Order of two Bloch levels at H in a body-centred cubic lattice with space group Ia3̄

A particle in the infinite continuum has H = −∇² + V, with

V = −5 C₁ + 8 C₂
C₁ = sin 2x cos y sin z + cyclic
C₂ = cos 2x cos 2y cos 2z

Lengths are in units of a/2π and energies of (2πħ/a)²/2m, for a cube of side a. Reciprocal vectors G = (h, j, l) have integer entries with h + j + l even, and |G|² = h² + j² + l².

At Bloch vector k = (1, 0, 0), sector A is even under (x, y, z) → (x, y + π, −z), and odd under (−x, y, z + π) and (x + π, −y, z). Sector B is even under (−x, y, z + π) and (−x, −y, −z), and odd under (x, y + π, −z). Bound their lowest levels, E_A and E_B, and Δ = E_B − E_A. “+ cyclic” adds the two images, under x → y → z → x, of all the terms before it in its sum.

Bounds are rounded outwards (lower ones down, upper ones up). Percentages, and bounds on Δ for this V, come from the printed numbers.

Term by term V ≥ −(5×3 + 8×1) = −23, and subdividing the cell proves V ≥ v = −9.44.

Sector A has symmetrized waves of kinetic energy 1, 3, 5, …, of which 22 are needed.

function | kinetic energy t | mean square
f₁ = sin x | 1 | 1/2
f₂ = cos x cos y sin z | 3 | 1/8
f₃ = sin x cos 2y | 5 | 1/4
f₄ = sin x cos 2z | 5 | 1/4
f₅ = sin 2y cos z | 5 | 1/4
f₆ = sin 3x | 9 | 1/2
f₇ = cos 2x sin 2y cos z | 9 | 1/8
f₈ = sin 2x sin y sin 2z | 9 | 1/8
f₉ = sin x cos 2y cos 2z | 9 | 1/8
f₁₀ = cos 3x cos y sin z | 11 | 1/8
f₁₁ = cos x cos 3y sin z | 11 | 1/8
f₁₂ = cos x cos y sin 3z | 11 | 1/8
f₁₃ = sin 3x cos 2y | 13 | 1/4
f₁₄ = sin 3x cos 2z | 13 | 1/4
f₁₅ = sin 2y cos 3z | 13 | 1/4
f₁₆ = sin 3x cos 2y cos 2z | 17 | 1/8
f₁₇ = sin 2x sin 3y sin 2z | 17 | 1/8
f₁₈ = cos 2x sin 2y cos 3z | 17 | 1/8
f₁₉ = cos 3x cos 3y sin z | 19 | 1/8
f₂₀ = cos 3x cos y sin 3z | 19 | 1/8
f₂₁ = cos x cos 3y sin 3z | 19 | 1/8
f₂₂ = cos 3x cos 3y sin 3z | 27 | 1/8

C₁f₁ = (1/2) f₂ + (1/2) f₅ − (1/2) f₇ + (1/2) f₈ − (1/2) f₁₀
C₂f₁ = −(1/2) f₉ + (1/2) f₁₆
Vf₁ = −2.5 f₂ − 2.5 f₅ + 2.5 f₇ − 2.5 f₈ − 4 f₉ + 2.5 f₁₀ + 4 f₁₆
C₁f₂ = (1/8) f₁ + (1/8) f₃ − (1/8) f₄ + (1/8) f₅ + (1/8) f₆ + (1/8) f₇ + (1/8) f₈ − (1/8) f₉ + (1/8) f₁₃ − (1/8) f₁₄ − (1/8) f₁₅ − (1/8) f₁₆ + (1/8) f₁₇ − (1/8) f₁₈
C₂f₂ = −(1/8) f₂ − (1/8) f₁₀ − (1/8) f₁₁ + (1/8) f₁₂ − (1/8) f₁₉ + (1/8) f₂₀ + (1/8) f₂₁ + (1/8) f₂₂
Vf₂ = −0.625 f₁ − f₂ − 0.625 f₃ + 0.625 f₄ − 0.625 f₅ − 0.625 f₆ − 0.625 f₇ − 0.625 f₈ + 0.625 f₉ − f₁₀ − f₁₁ + f₁₂ − 0.625 f₁₃ + 0.625 f₁₄ + 0.625 f₁₅ + 0.625 f₁₆ − 0.625 f₁₇ + 0.625 f₁₈ − f₁₉ + f₂₀ + f₂₁ + f₂₂

So f₁ has energy θ = 1, and squared couplings (after normalization) w₂ = 2.5²/4 = 1.5625, w₅ = 2.5²/2 = 3.125, w₇ = 2.5²/4 = 1.5625, w₈ = 2.5²/4 = 1.5625, w₉ = 4²/4 = 4, w₁₀ = 2.5²/4 = 1.5625 and w₁₆ = 4²/4 = 4. Orthogonal to f₁ and f₂, H ≥ t + v ≥ 5 − 9.44 = −4.44. So E = −5.49 is a lower bound if the Schur complement of H − E on f₁ and f₂ is nonnegative. Each other function lowers that by at most the product of its couplings over t + v − E, which leaves 1/2 × [[a, b], [b, c]], with
a = 6.49 − 3.125/1.05 − 7.125/5.05 − 1.5625/7.05 − 4/13.05 ≥ 1.574
c = 1.8725 − 0.5859375/1.05 − (175/256)/5.05 − 0.75/7.05 − 0.5859375/9.05 − (75/256)/13.05 − 0.75/15.05 − 0.25/23.05 ≥ 0.924
|b| = |−0.625 − 0.78125/1.05 + 0.625/5.05 + 0.625/7.05 − 0.625/13.05| ≤ 1.205
As a > 0 and ac ≥ b², E_A ≥ −5.49. From above, f₁ + u f₂ has energy (1 − 1.25 u + 0.5 u²)/(1 + 0.25 u²), and u = 1.4 gives E_A ≤ 0.16.

Sector B starts at t = 1, 3, 5, …, of which 22 are needed.

function | t | mean square
g₁ = cos y | 1 | 1/2
g₂ = sin x sin y cos z | 3 | 1/8
g₃ = cos 2x cos y | 5 | 1/4
g₄ = sin 2x sin z | 5 | 1/4
g₅ = cos y cos 2z | 5 | 1/4
g₆ = sin 2x cos 2y sin z | 9 | 1/8
g₇ = cos 2x cos y cos 2z | 9 | 1/8
g₈ = cos x sin 2y sin 2z | 9 | 1/8
g₉ = cos 3y | 9 | 1/2
g₁₀ = sin 3x sin y cos z | 11 | 1/8
g₁₁ = sin x sin 3y cos z | 11 | 1/8
g₁₂ = sin x sin y cos 3z | 11 | 1/8
g₁₃ = cos 2x cos 3y | 13 | 1/4
g₁₄ = sin 2x sin 3z | 13 | 1/4
g₁₅ = cos 3y cos 2z | 13 | 1/4
g₁₆ = cos 3x sin 2y sin 2z | 17 | 1/8
g₁₇ = cos 2x cos 3y cos 2z | 17 | 1/8
g₁₈ = sin 2x cos 2y sin 3z | 17 | 1/8
g₁₉ = sin 3x sin 3y cos z | 19 | 1/8
g₂₀ = sin 3x sin y cos 3z | 19 | 1/8
g₂₁ = sin x sin 3y cos 3z | 19 | 1/8
g₂₂ = sin 3x sin 3y cos 3z | 27 | 1/8

C₁g₁ = (1/2) g₂ + (1/2) g₄ + (1/2) g₆ + (1/2) g₈ + (1/2) g₁₁
C₂g₁ = (1/2) g₇ + (1/2) g₁₇
Vg₁ = −2.5 g₂ − 2.5 g₄ − 2.5 g₆ + 4 g₇ − 2.5 g₈ − 2.5 g₁₁ + 4 g₁₇
C₁g₂ = (1/8) g₁ − (1/8) g₃ + (1/8) g₄ + (1/8) g₅ − (1/8) g₆ − (1/8) g₇ + (1/8) g₈ − (1/8) g₉ + (1/8) g₁₃ + (1/8) g₁₄ − (1/8) g₁₅ − (1/8) g₁₆ + (1/8) g₁₇ − (1/8) g₁₈
C₂g₂ = (1/8) g₂ − (1/8) g₁₀ − (1/8) g₁₁ + (1/8) g₁₂ + (1/8) g₁₉ − (1/8) g₂₀ − (1/8) g₂₁ + (1/8) g₂₂
Vg₂ = −0.625 g₁ + g₂ + 0.625 g₃ − 0.625 g₄ − 0.625 g₅ + 0.625 g₆ + 0.625 g₇ − 0.625 g₈ + 0.625 g₉ − g₁₀ − g₁₁ + g₁₂ − 0.625 g₁₃ − 0.625 g₁₄ + 0.625 g₁₅ + 0.625 g₁₆ − 0.625 g₁₇ + 0.625 g₁₈ + g₁₉ − g₂₀ − g₂₁ + g₂₂

Here θ = 1, and w₂ = 2.5²/4 = 1.5625, w₄ = 2.5²/2 = 3.125, w₆ = 2.5²/4 = 1.5625, w₇ = 4²/4 = 4, w₈ = 2.5²/4 = 1.5625, w₁₁ = 2.5²/4 = 1.5625 and w₁₇ = 4²/4 = 4. Keeping g₁ and g₂, with E = −5.51 below 5 − 9.44:
a = 6.51 − 3.125/1.07 − 7.125/5.07 − 1.5625/7.07 − 4/13.07 ≥ 1.657
c = 2.3775 − 0.5859375/1.07 − (175/256)/5.07 − 0.75/7.07 − 0.5859375/9.07 − (75/256)/13.07 − 0.75/15.07 − 0.25/23.07 ≥ 1.441
|b| = |−0.625 − 0.78125/1.07 − 0.625/5.07 − 0.625/7.07 + 0.625/13.07| ≤ 1.519
As a > 0 and ac ≥ b², E_B ≥ −5.51. From above, g₁ + u g₂ has energy (1 − 1.25 u + u²)/(1 + 0.25 u²), and u = 0.72 gives E_B ≤ 0.55.

So far −5.67 ≤ Δ ≤ 6.04, which leaves the order open. Now let P project on a sector's n functions of least kinetic energy, listed above or not. Ritz's upper bound ignores the rest. Schur's lower bound keeps the couplings to them, but lowers V to −9.44 among them. Aronszajn's lowers W = V + 9.44 ≥ 0 to WP(PWP)⁻¹PW, and also bounds the second level, which Temple's inequality needs.

sector | n | Ritz (upper) | Schur | Aronszajn | Temple | (upper − best lower)/splitting | time
A | 1 | 1.00 | −6.77 | −6.49 | no bound | 1.4×10⁴% | 4 ms
A | 5 | −0.58 | −3.23 | −2.71 | no bound | 4074% | 4 ms
A | 12 | −1.10 | −1.89 | −1.76 | −6.92 | 1262% | 5 ms
A | 30 | −1.465 | −1.521 | −1.517 | −2.025 | 99% | 8 ms
A | 74 | −1.5021 | −1.5043 | −1.5042 | −1.5426 | 4.0% | 16 ms
A | 165 | −1.503858 | −1.503885 | −1.503885 | −1.504742 | 0.052% | 57 ms
A | 299 | −1.50388154 | −1.50388170 | −1.50388173 | −1.50388917 | 0.00031% | 0.2 s
B | 1 | 1.00 | −6.77 | −6.49 | no bound | 1.4×10⁴% | 4 ms
B | 5 | −0.21 | −3.54 | −2.85 | no bound | 5049% | 4 ms
B | 12 | −1.18 | −1.68 | −1.63 | −4.37 | 861% | 5 ms
B | 30 | −1.390 | −1.478 | −1.471 | −2.125 | 155% | 7 ms
B | 74 | −1.4497 | −1.4521 | −1.4520 | −1.4854 | 4.4% | 18 ms
B | 165 | −1.451561 | −1.451604 | −1.451603 | −1.452754 | 0.080% | 55 ms
B | 299 | −1.45159871 | −1.45159890 | −1.45159893 | −1.45160675 | 0.00036% | 0.2 s

Hence 0.05228264 ≤ Δ ≤ 0.05228299, and A is lower. Among all the levels at this k (uncertified), E_A is shared by bands 1 to 3 and E_B is shared by bands 4 to 6.

First-order perturbation theory gives Δ = 0, missing the splitting. Second order gives 1 − 1.5625/2 − 3.125/4 − 7.125/8 − 1.5625/10 − 4/16 ≈ −1.8594 for A, which is provably too low, by about 680% of |Δ|. For B it gives 1 − 1.5625/2 − 3.125/4 − 7.125/8 − 1.5625/10 − 4/16 ≈ −1.8594, which is provably too low, by about 780% of |Δ|.

With λV in place of V, second order predicts Δ ≈ 0 at every λ.

λ | certified Δ
−1 | [−0.00887, −0.00886]
0.25 | [0.00326, 0.00327]
0.5 | [0.0191, 0.0192]
1 | [0.0522, 0.0523]
2 | [0.0515, 0.0517]
4 | [0.0151, 0.0171]